Raising a lower bound a few operators at a time: 6 electrons in 5 orbitals of acrylonitrile

Acrylonitrile (C₃H₃N, SMILES C=CC#N, with its heavy atoms numbered from the left). Bond lengths in Å: C1–C2 1.33; C1–H6 1.08. We keep 6 electrons in 5 localized RHF/cc-pVDZ orbitals, and freeze the other 22. Filled in the mean field: 1 = σ(C1–H6), 2 = sp(N), 3 = π(C1–C2). Empty: 4 = π*(C1–C2), 5 = σ*(C1–H6).

Let a_p and b_p remove an up and a down electron from orbital p, and E_pq = a_p†a_q + b_p†b_q. Then H = Σ h_pq E_pq + ½ Σ (pq|rs) (E_pq E_rs − δ_qr E_ps) is defined by these rounded integrals, with h_pq = h_qp and (pq|rs) = (qp|rs) = (rs|pq). Any others are set to zero. That can drop small repulsion integrals, apart from their mean field, which we add to h. With that and the rounding, this H is only a model of the active space. Energies are in millihartree.
h11 = −2368, h22 = −1947, h33 = −1912, h44 = −1679, h55 = −1460, h12 = 2, h15 = −161, h25 = 1, h34 = −136
(11|11) = 706, (11|22) = 119, (11|33) = 358, (11|44) = 408, (11|55) = 646, (22|22) = 764, (22|33) = 164, (22|44) = 162, (22|55) = 120, (33|33) = 447, (33|44) = 458, (33|55) = 355, (44|44) = 501, (44|55) = 404, (55|55) = 645
(13|13) = 15, (14|14) = 26, (15|15) = 154, (34|34) = 131, (35|35) = 10, (45|45) = 19
(11|15) = 8, (11|25) = −2, (11|34) = 108, (22|15) = 12, (22|25) = 3, (22|34) = −22, (33|15) = 70, (33|34) = −15, (44|15) = 90, (44|34) = 8, (55|15) = −5, (55|25) = −2, (55|34) = 104
(13|14) = 19, (13|35) = 10, (13|45) = 14, (14|35) = 13, (14|45) = 20, (15|34) = 35, (35|45) = 13

E₀ is the lowest energy of this finite-basis H for 6 electrons with total spin 0. ⟨H⟩ is linear in the moments γ_pq = ⟨E_pq⟩ and Γ(pq|rs) = ⟨E_pq E_rs⟩ − δ_qr γ_ps, the spin-free one- and two-electron reduced density matrices (RDMs). As H is real, we can take the state to be real, with γ_pq = γ_qp and Γ(pq|rs) = Γ(rs|pq) = Γ(qp|sr). Minimizing ⟨H⟩ over all values of the moments that meet a chosen set of necessary conditions is a semidefinite program, and gives a lower bound (the variational 2-RDM method, or bootstrap).

Our operators are the excitations E_pq, the triplet excitations M_pq = √6 b_p†a_q, the singlet pairs S_pq = b_q a_p + b_p a_q, the triplet pairs T_pq = √6 a_q a_p, the hole pairs S† and T†, and c_p = √2 a_p and c†. The square roots only clear fractions. Averaging a state over all directions of its spin leaves γ and Γ unchanged, so we always do so, for trial states too. Then γ and Γ determine the averages of our operators' products. Normal ordering gives
⟨E_pq†E_rs⟩ = δ_pr γ_qs + Γ(qp|rs)
⟨M_pq†M_rs⟩ = 3δ_pr γ_qs − Γ(qp|rs) − 2Γ(qs|rp)
⟨S_pq†S_rs⟩ = Γ(pr|qs) + Γ(ps|qr)
⟨c_p†c_q⟩ = γ_pq
For holes, add 2δ_pq w_rs + 2δ_rs w_pq − δ_ps w_rq − δ_rq w_ps to each Γ(pq|rs), where w = δ − γ.

The N-representability conditions that we impose are:
- Sum rules, two for the number of electrons and one for the total spin: Σ γ_pp = 6, Σ_r Γ(pq|rr) = 5γ_pq and Σ_r Γ(pr|rq) = −γ_pq.
- Box bounds: 0 ≤ γ_pp ≤ 2, 0 ≤ Γ(pp|qq) ≤ 4, and any other γ is within ±1 and Γ within ±2.
- ⟨A†A⟩ ≥ 0 for each single operator A above.
- The square O†O has ⟨O†O⟩ ≥ 0 for every real combination O of the operators in a chosen basis, so that their moment matrix ⟨A†B⟩ is positive semidefinite. It has a block for each type of operator, and the constant 1 counts as type E. Complete blocks give the P (S, T), Q (S†, T†) and G (E, M) conditions.

This H is small enough to diagonalize, so we do that first. To make a trial state, we take the main kets of the exact lowest state, and optimize and round their amplitudes. This trial state, which we don't normalize, gives an upper bound. In its kets, pq creates the singlet pair a_p†b_q† + a_q†b_p†, and pp creates a_p†b_p†.
ψ = 200|11 22 33⟩ − 36|11 22 44⟩ − 17|22 33 55⟩ + 3|13 22 45⟩ − 3|22 33 44⟩ + 3|22 44 55⟩ − |15 22 34⟩
Its energy is U ≈ −8042.708, and its correlation energy, counted from its first ket, is 40. The orbitals hold 1.98, 2.00, 1.94, 0.06 and 0.02 electrons. By the gap we mean U minus the lower bound, and by a gain or loss a rise or fall of the lower bound. We also solve with complete blocks beforehand, and use that bound and E₀ to judge our progress and decide when to stop.

We start with the operators that come nearest to annihilating ψ, those whose ⟨A†A⟩ in ψ is under 0.1 times its average over all states with this number and spin:
Block E: all but the constant, E11, E22, E33, E41, E42, E43, E51, E52 and E53
Block M: all but M31, M32, M34, M41, M42, M43, M51, M52, M53 and M54
Block S: all but S11, S12, S13, S22, S23 and S33
Block S†: all but S33†, S35†, S44†, S45† and S55†
Block T: T15, T25, T34, T35, T45
Block T†: all but T35† and T45†
Block c: c4, c5
Block c†: c1†, c2†, c3†
The bound is then −8843.

At each step we look for single operators or small groups that would rule out the current minimizer, and shortlist them, mainly by cheap estimates that use ψ. We try each candidate by solving again, and keep the one that raises the bound most per operator. Those that we show or work through are picked afterwards: the winner, and a sample that favours large gains and violations. Choices are made before rounding, and ties or very near ties are broken arbitrarily. Gains, losses and computed bounds follow from the rounded gaps, so a very small gain or loss shows as zero. Moments, matrix entries, weights and other diagnostics are each rounded from unrounded values, so they can disagree in the last digits, or show as zero when small. Numbers are computed in floating point unless they are called proved. Proved bounds are rounded outwards, and the windows between them come from the printed numbers, as do percentages. By the minimizer we mean the optimal moments, taken near their analytic centre if they aren't unique.

The dual solution is a certificate: it writes ⟨H⟩ as the bound plus nonnegative terms, such as weighted squares. A term's slack is its value in ψ, so the slacks add up to the gap and show where the bound, or ψ, falls short. In a tight certificate, an operator's square can therefore have a large weight only if the operator nearly annihilates ψ. A certificate's split into squares isn't unique, so squares that we quote in different places can come from different splits.

Step 1. The gap is 800. We try 36 candidates, and show 12.
Slack in each block or other part of the certificate, leaving out any that rounds to zero: box bounds 768, single operators 15, E 6, M 4, S 4, S† 2, c† 1.
Terms with most slack, taking at most one from each block: 154(2 + Γ(15|15)) has 282; 131(2 + Γ(34|34)) has 216.
(a) The minimizer has Γ(15|34) = −2 (−0.05 in ψ; coefficient 70 in ⟨H⟩, counting every term with this moment), Γ(14|35) = −2 (−0.02 in ψ; coefficient 26 in ⟨H⟩), γ33 = 2, γ44 = 0, Γ(11|44) = 0, Γ(14|41) = 0, Γ(33|55) = 0 and Γ(35|53) = 0. For O = M14 − 0.6 M53,
⟨O†O⟩ = [3γ44 − 2Γ(11|44) − Γ(14|41)] + 0.36[3γ33 − 2Γ(33|55) − Γ(35|53)] + 1.2[Γ(14|35) + 2Γ(15|34)] = 0.00 + 2.16 − 7.20 = −5.04, against 1.9 in ψ.
Adding M53 would constrain Γ(15|34), Γ(14|35) and Γ(35|35), whose box-bound terms have slack 137 + 51 + 20 = 208. It gains 188.
(b) The minimizer has Γ(15|15) = −2 (−0.17 in ψ; coefficient 154 in ⟨H⟩), γ11 = 2, γ55 = 0 and Γ(15|51) = 0. For O = E15 + 0.6 E51,
⟨O†O⟩ = [γ55 + Γ(15|51)] + 0.36[γ11 + Γ(15|51)] + 1.2Γ(15|15) = 0.00 + 0.72 − 2.40 = −1.68, against 0.53 in ψ.
Adding E51 would constrain Γ(15|15) and Γ(15|34), whose box-bound terms have slack 282 + 137 = 419. It gains 414.
(c) The minimizer has γ15 = −1 (0.00 in ψ; coefficient −322 in ⟨H⟩). For O = c5 + 0.4 c1,
⟨O†O⟩ = γ55 + 0.16γ11 + 0.8γ15 = 0.00 + 0.32 − 0.80 = −0.48, against 0.33 in ψ.
Adding c1 gains 2.
Gains from other candidates: E41 → 108; E43 → 364; M41 → 220; S11 → 344; S12 → 2; S33 → 261; S33†, S44† and S55† → 602; S45† → 105; T45† → 2.
We keep E51, which moves an electron from σ(C1–H6) to σ*(C1–H6). The new certificate has E51 in the square of E15 + 0.45 E34 + 0.23 E51 + 0.07 E44 + …, with weight 330, and its cross terms with E51 supply all of the coefficient 154 of Γ(15|15) in ⟨H⟩.

Step 2. The gap is 386. We try 35 candidates, and show 11.
Slack by part: box bounds 343, single operators 2, E 29, M 2, S 8, S† 2.
(a) The minimizer has Γ(34|34) = −2 (−0.35 in ψ; coefficient 131 in ⟨H⟩), γ33 = 1.97, γ44 = 0.03 and Γ(34|43) = 0.01. For O = E34 + 0.6 E43,
⟨O†O⟩ = [γ44 + Γ(34|43)] + 0.36[γ33 + Γ(34|43)] + 1.2Γ(34|34) = 0.04 + 0.71 − 2.40 = −1.65, against 0.34 in ψ.
Adding E43 would constrain Γ(34|34), whose box-bound term has slack 216. It gains 231.
(b) The minimizer has Γ(35|35) = −2 (0.00 in ψ; coefficient 10 in ⟨H⟩), Γ(33|33) = 1.95 and Γ(55|55) = 0.00. For O = S55 + 0.6 S33,
⟨O†O⟩ = 2Γ(55|55) + 0.72Γ(33|33) + 2.4Γ(35|35) = 0.00 + 1.40 − 4.80 = −3.40, against 1.4 in ψ.
Adding S33 would constrain Γ(34|34) and Γ(35|35), whose box-bound terms have slack 216 + 20 = 236. It gains 241.
Gains from other candidates: E33 → 4; E41 → 100; M41 → 102; M43 → 53; M51 → 7; M53 → 70; S11 → 58; S33†, S44† and S55† → 303; T13 and T14 → 33.
We keep S33, which takes a singlet pair from π(C1–C2). To see why S44 and S33 go together, note that S44|11 22 44⟩ = S33|11 22 33⟩. These kets have amplitudes −36 and 200 in ψ, so they cancel in S44 + 0.18 S33. Its square averages to 0.0009 in ψ, against 0.13 for S44 alone. The new certificate has S33 in the square of S44 + 0.27 S33 + 0.08 S55 + 0.03 S34 + …, with weight 121, and its cross terms with S33 supply all of the coefficient 131 of Γ(34|34) in ⟨H⟩.

Step 3. The gap is 145.3. We try 23 candidates, and show 10.
Slack by part: box bounds 103, E 31, M 2, S 6, S† 3.
Terms with most slack: 26(2 + Γ(14|35)) has 51; 26(2 + Γ(14|14)) has 51; the square of E15 + 0.76 E34 + 0.38 E51 + 0.11 E55 + … with weight 146 has 29.
(a) The minimizer has Γ(15|15) = −0.35 (−0.17 in ψ; coefficient 154 in ⟨H⟩), γ11 = 1.96, γ55 = 0.039, Γ(11|55) = 0.03 and Γ(15|51) = 0.03. For O = M15 − 0.2 M51,
⟨O†O⟩ = [3γ55 − 2Γ(11|55) − Γ(15|51)] + 0.04[3γ11 − 2Γ(11|55) − Γ(15|51)] + 1.2Γ(15|15) = 0.027 + 0.232 − 0.420 = −0.161, against 0.080 in ψ.
Adding M51 gains 8.1.
(b) The minimizer has Γ(14|14) = −2 (−0.03 in ψ; coefficient 26 in ⟨H⟩), γ44 = 0.13, Γ(11|11) = 1.93 and Γ(44|44) = 0.13. For O = S11† + 0.6 S44†,
⟨O†O⟩ = [4 − 4γ11 + 2Γ(11|11)] + 0.36[4 − 4γ44 + 2Γ(44|44)] + 2.4Γ(14|14) = 0.02 + 1.35 − 4.80 = −3.43, against 1.4 in ψ.
Adding S44† would constrain Γ(14|14), whose box-bound term has slack 51. It gains 50.2.
(c) The minimizer has Γ(11|44) = 0.24 and Γ(14|41) = −0.12. For O = M14 − 0.6 M41,
⟨O†O⟩ = [3γ44 − 2Γ(11|44) − Γ(14|41)] + 0.36[3γ11 − 2Γ(11|44) − Γ(14|41)] + 3.6Γ(14|14) = 0.03 + 1.99 − 7.20 = −5.18, against 2.0 in ψ.
Adding M41 would constrain Γ(14|35) and Γ(14|14), whose box-bound terms have slack 51 + 51 = 102. It gains 112.0.
Gains from other candidates: E41 → 96.9; E43 → 22.5; M53 → 52.5; S11 → 60.3; S13 → 60.7; S45† → 56.5; S55† → 10.1.
We keep M41, which moves an electron from σ(C1–H6) to π*(C1–C2) and flips its spin.

If a square averages to −v at the minimizer, forcing it up to zero should raise the bound by about kv²/2, where k is its stiffness. A new operator often gains more than that, since it allows other squares too. One extra solve gives the stiffness of every square: 1/k = gᵀ(∇²Φ)⁻¹g, where g is the gradient of that average with respect to the independent moments, and Φ = −μ Σ log det is the interior-point solver's barrier, summed over the blocks and scalar inequalities, at the central path's point with μ = gap/200. These estimates can be a poor guide, so we leave them out at steps where box bounds account for much of the gap, and out of a step's table, or its set of worked examples, if that has an estimate far above the gap.

Step 4. The gap is 33.3. We try 23 candidates, and show 10.
Slack by part: E 16.8, M 10.3, S 1.3, S† 4.8, T† 0.1.
Terms with most slack: the square of E15 + 0.23 E51 − 0.14 E55 + 0.12 E34 + … with weight 330 has 15; the square of M35 + 0.33 M14 − 0.3 M45 − 0.15 M41 + … with weight 87 has 8.
(a) The minimizer has Γ(15|15) = −0.44 (−0.17 in ψ; coefficient 154 in ⟨H⟩), γ11 = 1.94, γ55 = 0.06, Γ(11|55) = 0.04 and Γ(15|51) = 0.04. For O = M15 − 0.2 M51,
⟨O†O⟩ = [3γ55 − 2Γ(11|55) − Γ(15|51)] + 0.04[3γ11 − 2Γ(11|55) − Γ(15|51)] + 1.2Γ(15|15) = 0.06 + 0.23 − 0.53 = −0.24, against 0.080 in ψ.
Adding M51 would give the enlarged matrix the lowest eigenvalue −0.27, whose eigenvector's square has stiffness 200, which suggests a gain of 7.3. It gains 11.9.
(b) The minimizer has Γ(14|35) = −0.48 (−0.02 in ψ; coefficient 26 in ⟨H⟩) and Γ(15|15) = −0.44 (−0.17 in ψ; coefficient 154 in ⟨H⟩). For A = M15, B = M34, C = M43 and D = M51,
⟨A†A⟩ = 3γ55 − 2Γ(11|55) − Γ(15|51) = 0.03
⟨A†B⟩ = −2Γ(13|45) − Γ(15|43) = 0.02, ⟨B†B⟩ = 3γ44 − 2Γ(33|44) − Γ(34|43) = 0.20
⟨A†C⟩ = −2Γ(14|35) − Γ(15|34) = 1.10, ⟨B†C⟩ = −3Γ(34|34) = 1.09, ⟨C†C⟩ = 3γ33 − 2Γ(33|44) − Γ(34|43) = 5.79
⟨A†D⟩ = −3Γ(15|15) = 1.33, ⟨B†D⟩ = −2Γ(14|35) − Γ(15|34) = 1.10, ⟨C†D⟩ = −2Γ(13|45) − Γ(15|43) = 0.02, ⟨D†D⟩ = 3γ11 − 2Γ(11|55) − Γ(15|51) = 5.69
So O = A + 0.7B − 0.3C − 0.3D has ⟨O†O⟩ = −1.2, against 0.40 in ψ.
Adding M34, M43 and M51 would give eigenvalue −0.72 and stiffness 6.1, so we expect 1.6. They gain 13.4, and separately they gain 0.5, 1.1 and 11.9.
(c) The minimizer has Γ(11|11) = 1.89 (1.98 in ψ), γ11 = 1.943 and Γ(55|55) = 0.01. For O = S11† + 0.2 S55†,
⟨O†O⟩ = [4 − 4γ11 + 2Γ(11|11)] + 0.04[4 − 4γ55 + 2Γ(55|55)] + 0.8Γ(15|15) = 0.01 + 0.15 − 0.35 = −0.19, against 0.053 in ψ.
Adding S55† would give eigenvalue −0.19 and stiffness 480, so we expect 8.7. It gains 12.2.
Gains from other candidates: E43 → 0.6; E53 → 0.9; M34 → 0.5; M43 and M51 → 12.1; M53 → 3.0; S11 → 11.9; S13 → 1.9.
We keep S55†, which puts a singlet pair into σ*(C1–H6). Note that S11†|22 33 55⟩ = S55†|11 22 33⟩. These kets have amplitudes −17 and 200 in ψ, so they cancel in S11† + 0.085 S55†. Its square averages to 0.00087 in ψ, against 0.029 for S11† alone. The new certificate has S55† in the square of S11† + 0.27 S34† + 0.14 S55† − 0.11 S15† + …, with weight 131, and its cross terms with S55† supply 71 of the coefficient 154 of Γ(15|15) in ⟨H⟩.

Step 5. The gap is 21.05. We try 25 candidates, and show 10.
Terms with most slack: the square of M35 + 0.33 M14 − 0.21 M45 − 0.13 M41 + … with weight 99 has 7; the square of E15 − 0.26 E55 + 0.22 E34 + 0.18 E51 + … with weight 236 has 6; the square of S14† + 0.41 S13† + … with weight 162 has 2.4.
(a) The minimizer has Γ(15|15) = −0.271 (−0.17 in ψ; coefficient 154 in ⟨H⟩), Γ(11|15) = 0.088 (0.00 in ψ; coefficient 16 in ⟨H⟩), Γ(11|11) = 1.94, Γ(11|55) = 0.000, Γ(15|51) = 0.000, Γ(15|55) = 0.003 and Γ(55|55) = 0.038. For O = S15 − 0.9 S55 − 0.2 S11,
⟨O†O⟩ = [Γ(11|55) + Γ(15|51)] + 1.62Γ(55|55) + 0.08Γ(11|11) − 3.6Γ(15|55) − 0.8Γ(11|15) + 0.72Γ(15|15) = 0.000 + 0.062 + 0.155 − 0.011 − 0.070 − 0.195 = −0.059, against 0.062 in ψ.
Adding S11 would give eigenvalue −0.056 and stiffness 910, so we expect 1.4. It gains 2.25.
(b) The minimizer has Γ(15|34) = −0.25 (−0.05 in ψ; coefficient 70 in ⟨H⟩). For A = E15, B = E34, C = E43 and D = E51,
⟨A†A⟩ = γ55 + Γ(15|51) = 0.04
⟨A†B⟩ = Γ(15|43) = 0.026, ⟨B†B⟩ = γ44 + Γ(34|43) = 0.07
⟨A†C⟩ = Γ(15|34) = −0.25, ⟨B†C⟩ = Γ(34|34) = −0.38, ⟨C†C⟩ = γ33 + Γ(34|43) = 1.92
⟨A†D⟩ = Γ(15|15) = −0.27, ⟨B†D⟩ = Γ(15|34) = −0.25, ⟨C†D⟩ = Γ(15|43) = 0.03, ⟨D†D⟩ = γ11 + Γ(15|51) = 1.95
So O = A + B + 0.3C + 0.2D has ⟨O†O⟩ = −0.17, against 0.035 in ψ.
Adding E43 would give eigenvalue −0.080 and stiffness 520, so we expect 1.7. It gains 1.88.
Gains from other candidates: the constant → 0.74; E53 → 0.18; M34, M43 and M51 → 2.41; M53 → 2.23; M54 → 0.21; S13 → 0.63; S33† and S44† → 3.97; S45† → 1.96.
We keep S11, which takes a singlet pair from σ(C1–H6). Note that S55|22 33 55⟩ = S11|11 22 33⟩. These kets have amplitudes −17 and 200 in ψ, so they cancel in S55 + 0.085 S11. Its square averages to less than 0.00001 in ψ, against 0.029 for S55 alone. The new certificate has S11 in the square of S15 − 0.63 S44 − 0.44 S55 − 0.08 S11 + …, with weight 77, and its cross terms with S11 supply 16 of the coefficient 26 of Γ(14|14) in ⟨H⟩.

Step 6. The gap is 18.80. We try 22 candidates, and show 8.
(a) The minimizer has Γ(15|34) = −0.28 (−0.05 in ψ; coefficient 70 in ⟨H⟩) and Γ(14|35) = −0.14 (−0.02 in ψ; coefficient 26 in ⟨H⟩). For A = S13† and B = S45†,
⟨A†A⟩ = 2 − γ11 − γ33 + Γ(11|33) + Γ(13|31) = 0.031
⟨A†B⟩ = Γ(14|35) + Γ(15|34) = −0.42, ⟨B†B⟩ = 2 − γ44 − γ55 + Γ(44|55) + Γ(45|54) = 1.92
So O = A + 0.2B has ⟨O†O⟩ = −0.060, against 0.052 in ψ.
Adding S45† would give eigenvalue −0.066 and stiffness 200, so we expect 0.44. It gains 1.52.
(b) The minimizer has Γ(15|34) = −0.28 (−0.05 in ψ; coefficient 70 in ⟨H⟩), Γ(14|35) = −0.14 (−0.02 in ψ; coefficient 26 in ⟨H⟩), Γ(45|54) = −0.030 (0.001 in ψ; coefficient 19 in ⟨H⟩), Γ(11|33) = 3.84, Γ(13|31) = −1.92 and Γ(44|55) = 0.059. For O = S45 + 0.2 S13,
⟨O†O⟩ = [Γ(44|55) + Γ(45|54)] + 0.04[Γ(11|33) + Γ(13|31)] + 0.4[Γ(14|35) + Γ(15|34)] = 0.029 + 0.077 − 0.168 = −0.062, against 0.052 in ψ.
Adding S13 would give eigenvalue −0.062 and stiffness 200, so we expect 0.38. It gains 0.58.
(c) The minimizer has Γ(15|34) = −0.28 (−0.05 in ψ; coefficient 70 in ⟨H⟩). For A = E15, B = E34, C = E43 and D = E51,
⟨A†A⟩ = γ55 + Γ(15|51) = 0.04
⟨A†B⟩ = Γ(15|43) = 0.027, ⟨B†B⟩ = γ44 + Γ(34|43) = 0.08
⟨A†C⟩ = Γ(15|34) = −0.28, ⟨B†C⟩ = Γ(34|34) = −0.38, ⟨C†C⟩ = γ33 + Γ(34|43) = 1.92
⟨A†D⟩ = Γ(15|15) = −0.26, ⟨B†D⟩ = Γ(15|34) = −0.28, ⟨C†D⟩ = Γ(15|43) = 0.03, ⟨D†D⟩ = γ11 + Γ(15|51) = 1.97
So O = A + B + 0.3C + 0.3D has ⟨O†O⟩ = −0.19, against 0.091 in ψ.
Adding E43 would give eigenvalue −0.092 and stiffness 550, so we expect 2.3. It gains 2.12.
Gains from other candidates: M34, M43 and M51 → 2.12; M43 and M51 → 0.45; M53 → 1.35; M54 → 0.10; S35† → 0.39.
We keep E43, which moves an electron from π(C1–C2) to π*(C1–C2).

Step 7. The gap is 16.68. We try 21 candidates, and show 9.
Slack by part: E 2.5, M 7.5, S 2.3, S† 4.3, T† 0.1.
(a) The minimizer has Γ(14|35) = −0.76 (−0.02 in ψ; coefficient 26 in ⟨H⟩). For A = S13† and B = S45†,
⟨A†A⟩ = 2 − γ11 − γ33 + Γ(11|33) + Γ(13|31) = 0.03
⟨A†B⟩ = Γ(14|35) + Γ(15|34) = −0.76, ⟨B†B⟩ = 2 − γ44 − γ55 + Γ(44|55) + Γ(45|54) = 1.93
So O = A + 0.4B has ⟨O†O⟩ = −0.27, against 0.26 in ψ.
Adding S45† would give eigenvalue −0.23 and stiffness 190, so we expect 5.0. It gains 9.39.
(b) The minimizer has Γ(14|35) = −0.76 (−0.02 in ψ; coefficient 26 in ⟨H⟩). For A = M15, B = M34 and C = M43,
⟨A†A⟩ = 3γ55 − 2Γ(11|55) − Γ(15|51) = 0.11
⟨A†B⟩ = −2Γ(13|45) − Γ(15|43) = 0.00, ⟨B†B⟩ = 3γ44 − 2Γ(33|44) − Γ(34|43) = 0.20
⟨A†C⟩ = −2Γ(14|35) − Γ(15|34) = 1.51, ⟨B†C⟩ = −3Γ(34|34) = 1.08, ⟨C†C⟩ = 3γ33 − 2Γ(33|44) − Γ(34|43) = 5.80
So O = A + 0.6B − 0.3C has ⟨O†O⟩ = −0.59, against 0.23 in ψ.
Adding M34 and M43 would give eigenvalue −0.41 and stiffness 61, so we expect 5.1. They gain 11.19, and separately they gain 0.33 and 3.94.
(c) The minimizer has Γ(14|35) = −0.76 (−0.02 in ψ; coefficient 26 in ⟨H⟩), Γ(11|33) = 3.86, Γ(13|31) = −1.93, Γ(15|34) = 0.00, Γ(44|55) = 0.07 and Γ(45|54) = −0.03. For O = S45 + 0.4 S13,
⟨O†O⟩ = [Γ(44|55) + Γ(45|54)] + 0.16[Γ(11|33) + Γ(13|31)] + 0.8[Γ(14|35) + Γ(15|34)] = 0.04 + 0.31 − 0.61 = −0.26, against 0.26 in ψ.
Adding S13 would give eigenvalue −0.23 and stiffness 210, so we expect 5.6. It gains 10.29.
Gains from other candidates: E41 → 6.69; E53 → 6.79; M34, M43 and M51 → 12.84; M34 and M51 → 5.95; M43 → 3.94; M53 → 1.84.
We keep S13, which takes a singlet pair from σ(C1–H6) and π(C1–C2). Note that S45|13 22 45⟩ = −2 S13|11 22 33⟩ and S45|15 22 34⟩ = S13|11 22 33⟩. In ψ, |13 22 45⟩, |15 22 34⟩ and |11 22 33⟩ have amplitudes 3, −1 and 200, so they cancel in S45 + 0.035 S13. Its square averages to 0.00036 in ψ, against 0.0028 for S45 alone. The new certificate has S13 in the square of S45 + 0.41 S35 + 0.09 S13 + 0.07 S14, with weight 146, and its cross terms with S13 supply all of the coefficient 26 of Γ(14|35) in ⟨H⟩.

Step 8. The gap is 6.39. We try 22 candidates, and show 9.
(a) The minimizer has Γ(13|13) = −0.014 (0.005 in ψ; coefficient 15 in ⟨H⟩), Γ(14|14) = −0.077 (−0.03 in ψ; coefficient 26 in ⟨H⟩), Γ(33|33) = 1.923 (1.935 in ψ), γ11 = 1.973, γ33 = 1.932, γ44 = 0.07, Γ(11|11) = 1.968, Γ(34|34) = −0.351 and Γ(44|44) = 0.07. For O = S33† + 0.7 S11† + 0.2 S44†,
⟨O†O⟩ = [4 − 4γ33 + 2Γ(33|33)] + 0.49[4 − 4γ11 + 2Γ(11|11)] + 0.04[4 − 4γ44 + 2Γ(44|44)] + 2.8Γ(13|13) + 0.8Γ(34|34) + 0.56Γ(14|14) = 0.118 + 0.022 + 0.154 − 0.039 − 0.281 − 0.043 = −0.069, against 0.014 in ψ.
Adding S33† and S44† would give eigenvalue −0.071 and stiffness 240, so we expect 0.60. They gain 2.49, and separately they gain 0.65 and 0.54.
(b) The minimizer has Γ(33|34) = 0.030 (0.000 in ψ; coefficient −30 in ⟨H⟩). For A = S34† and B = S33†,
⟨A†A⟩ = 2 − γ33 − γ44 + Γ(33|44) + Γ(34|43) = 0.001
⟨A†B⟩ = −2γ34 + 2Γ(33|34) = 0.035, ⟨B†B⟩ = 4 − 4γ33 + 2Γ(33|33) = 0.12
So O = A − 0.3B has ⟨O†O⟩ = −0.0092, against 0.012 in ψ.
Adding S33† would give eigenvalue −0.017 and stiffness 910, so we expect 0.13. It gains 0.65.
(c) The minimizer has Γ(11|11) = 1.968 (1.983 in ψ) and Γ(15|15) = −0.21 (−0.17 in ψ; coefficient 154 in ⟨H⟩). For A = S11†, B = S55† and C = S44†,
⟨A†A⟩ = 4 − 4γ11 + 2Γ(11|11) = 0.0456
⟨A†B⟩ = 2Γ(15|15) = −0.424, ⟨B†B⟩ = 4 − 4γ55 + 2Γ(55|55) = 3.94
⟨A†C⟩ = 2Γ(14|14) = −0.154, ⟨B†C⟩ = 2Γ(45|45) = 0.03, ⟨C†C⟩ = 4 − 4γ44 + 2Γ(44|44) = 3.86
So O = A + 0.1B + 0.04C has ⟨O†O⟩ = −0.0057, against 0.0034 in ψ.
Adding S44† would give eigenvalue −0.0062 and stiffness 17000, so we expect 0.33. It gains 0.54.
Gains from other candidates: E11 and E22 → 1.85; E11 and E33 → 1.91; M31 → 0.11; M34, M43 and M51 → 2.55; S35† → 0.09; S45† → 0.70.
We keep S33† and S44†. Note that S33†|11 22 44⟩ = S44†|11 22 33⟩. These kets have amplitudes −36 and 200 in ψ, so they cancel in S33† + 0.18 S44†. Its square averages to less than 0.0001 in ψ, against 0.13 for S33† alone. The new certificate has S44† in the square of S34† − 0.8 S33† − 0.38 S11† − 0.14 S44† + …, with weight 65, and its cross terms with S44† supply 30 of the coefficient 131 of Γ(34|34) in ⟨H⟩.

Step 9. The gap is 3.90. We try 17 candidates, and show 5.
Terms with most slack: the square of S45 + 0.1 S13 + 0.06 S14 + … with weight 130 has 1.1; the square of E13 − 0.67 E45 − 0.24 E31 + 0.24 E54 + … with weight 53 has 0.8.
(a) The minimizer has Γ(14|35) = −0.13 (−0.02 in ψ; coefficient 26 in ⟨H⟩) and Γ(15|15) = −0.196 (−0.168 in ψ; coefficient 154 in ⟨H⟩). For A = M15, B = M51 and C = M43,
⟨A†A⟩ = 3γ55 − 2Γ(11|55) − Γ(15|51) = 0.059
⟨A†B⟩ = −3Γ(15|15) = 0.59, ⟨B†B⟩ = 3γ11 − 2Γ(11|55) − Γ(15|51) = 5.94
⟨A†C⟩ = −2Γ(14|35) − Γ(15|34) = 0.32, ⟨B†C⟩ = −2Γ(13|45) − Γ(15|43) = 0.00, ⟨C†C⟩ = 3γ33 − 2Γ(33|44) − Γ(34|43) = 5.80
So O = A − 0.1B − 0.06C has ⟨O†O⟩ = −0.017, against 0.013 in ψ.
Adding M43 and M51 would give eigenvalue −0.017 and stiffness 7000, so we expect 1.0. They gain 1.21, and separately they gain 0.02 and 0.05.
(b) The minimizer has Γ(14|35) = −0.13 (−0.02 in ψ; coefficient 26 in ⟨H⟩) and Γ(13|41) = −0.015 (0.000 in ψ; coefficient 38 in ⟨H⟩). For A = S13†, B = S14†, C = S35† and D = S45†,
⟨A†A⟩ = 2 − γ11 − γ33 + Γ(11|33) + Γ(13|31) = 0.0187
⟨A†B⟩ = −γ34 + Γ(11|34) + Γ(13|41) = −0.0025, ⟨B†B⟩ = 2 − γ11 − γ44 + Γ(11|44) + Γ(14|41) = 0.0014
⟨A†C⟩ = −γ15 + Γ(13|35) + Γ(15|33) = 0.0034, ⟨B†C⟩ = Γ(13|45) + Γ(15|43) = 0.0080, ⟨C†C⟩ = 2 − γ33 − γ55 + Γ(33|55) + Γ(35|53) = 0.047
⟨A†D⟩ = Γ(14|35) + Γ(15|34) = −0.194, ⟨B†D⟩ = −γ15 + Γ(14|45) + Γ(15|44) = 0.015, ⟨C†D⟩ = −γ34 + Γ(34|55) + Γ(35|54) = −0.013, ⟨D†D⟩ = 2 − γ44 − γ55 + Γ(44|55) + Γ(45|54) = 1.93
So O = A + 0.7B − 0.2C + 0.1D has ⟨O†O⟩ = −0.0027, against 0.019 in ψ.
Adding S35† and S45† would give eigenvalue −0.0018 and stiffness 1800, so we expect less than 0.01. They gain 0.08, and separately they gain 0.02 and 0.03.
Gains from other candidates: M34 and M43 → 0.96; M34, M43 and M51 → 1.79; M51 → 0.05.
We keep M43 and M51. The new certificate has M51 in the square of M15 + 0.1 M11 − 0.09 M51 − 0.04 M43 + …, with weight 108, and its cross terms with M51 supply 57 of the coefficient 154 of Γ(15|15) in ⟨H⟩.

Step 10. The gap is 2.687. We try 9 candidates, and show 4.
Terms with most slack: the square of M15 − 0.09 M51 + 0.07 M11 + 0.04 M55 + … with weight 107 has 0.5; the square of E15 + 0.09 E51 + 0.09 E34 + 0.06 E43 + … with weight 384 has 0.42.
add | lowest eigenvector of the enlarged matrix | eigenvalue −v | eigenvector's square in ψ | k | kv²/2 | gain
E11, E22 | 0.6 E55 + 0.6 E11 − 0.6 E22 − 0.1 E15 + … | −0.0017 | 0.00038 | 140000 | 0.20 | 0.492
E11, E33 | 0.5 E55 − 0.5 E33 + 0.5 E11 − 0.5 E44 + … | −0.0049 | 0.00086 | 23000 | 0.28 | 0.495
E22, E33 | 0.6 E44 + 0.6 E33 − 0.6 E22 + 0.1 E15 + … | −0.0018 | 0.00045 | 55000 | 0.089 | 0.297
M34 | 0.7 M15 + 0.7 M34 − 0.2 M43 − 0.09 M51 + … | −0.058 | 0.0048 | 370 | 0.62 | 0.573
We keep M34, which moves an electron from π*(C1–C2) to π(C1–C2) and flips its spin.

With 12 operators added, the bound is −8044.822 and the gap is 2.114. We stop here, because little is left to gain in this way.

To judge what completing one block would gain, we can add up kv²/2 over the negative eigenvectors that it would have at the last minimizer:
block | lowest eigenvalue | Σ kv²/2 | gain
E | −0.0024 | 0.23 | 0.389
M | 0 | 0 | 0.000
S | 0 | 0 | 0.000
S† | −0.00072 | 0.006 | 0.013
T | 0 | 0 | 0.000
T† | 0 | 0 | 0.000
Completing every block, which gives all of P, Q and G, would leave a gap of 1.725. Adding the T1 and T2 conditions as well, ⟨O†O + OO†⟩ ≥ 0 for every cubic O, would leave 0.156.

To see which of the first 9 choices still matter, we take each out of the final basis in turn:
operators | gain when added | loss if removed now
E51 | 414 | 6.10
S33 | 241 | 0.761
M41 | 112.0 | 0.000
S55† | 12.2 | 1.00
S11 | 2.25 | 0.750
E43 | 2.12 | 13.59
S13 | 10.29 | 0.202
S33†, S44† | 2.49 | 1.73
M43, M51 | 1.21 | 1.78

A cheaper search takes the candidate with the highest score per operator at each step, without trying the others. Let −v be the lowest eigenvalue that the candidate's block would have at the minimizer, and s the average in ψ of that eigenvector's square. To offset the factors √6, we divide the violations in blocks M, T and T† by 3 before comparing them. From the same start, each score picks up to 12 operators, and stops sooner if it finds no candidate that fits. These are its picks, and the gap after each:
By the violation v: S11 → 456; S33 → 199.5; S13 → 97.5; E43 → 16.16; E51 → 8.49; S55† → 6.43; S33† and S44† → 3.90; M34, M43 and M51 → 2.114; S45† → 2.101.
By the relative violation v/(v + s): S13 → 691; E43 → 381; S11 → 49.4; S55† → 46.2; S33 → 12.40; E51 → 6.43; S44† → 5.86; S33† → 3.90; M51 → 3.85; M43 → 2.687; M34 → 2.114; E33 → 2.098.
By their product v²/(v + s): S33 → 539; S11 → 199.5; S13 → 97.5; E43 → 16.16; E51 → 8.49; S55† → 6.43; S33† and S44† → 3.90; M34, M43 and M51 → 2.114; S45† → 2.101.
The search above left 2.114 after 12 operators.

The sum-of-squares certificate for the conditions that we chose, rounded to rational numbers and verified in exact arithmetic, proves E₀ ≥ −8044.822. These are some of its main squares:
weight | operator | slack
363 | E15 + 0.12 E34 + 0.09 E51 + 0.06 E43 + … | 0.27
140 | S34† − 0.45 S33† + 0.3 S15† − 0.08 S44† + … | 0.14
106 | S44 − 0.42 S34 + 0.19 S33 + 0.11 S55 + … | 0.08
69 | S11† + 0.24 S33† − 0.23 S15† + 0.09 S55† + … | 0.02
57 | M15 + 0.3 M11 + 0.18 M55 + 0.16 M34 + … | 0.09
27 | S15† + 0.97 S33† + 0.18 S44† + … | 0.07
Since E15 takes an electron from the nearly empty σ*(C1–H6), it nearly annihilates ψ, and its square averages to only 0.016 there.

With the trial state, we have proved −8044.822 ≤ E₀ ≤ −8042.708, a window of 2.114, or 5.3% of ψ's correlation energy. Our earlier diagonalization gave E₀ ≈ −8042.864, so the lower bound is off by 1.958 and the upper by 0.156.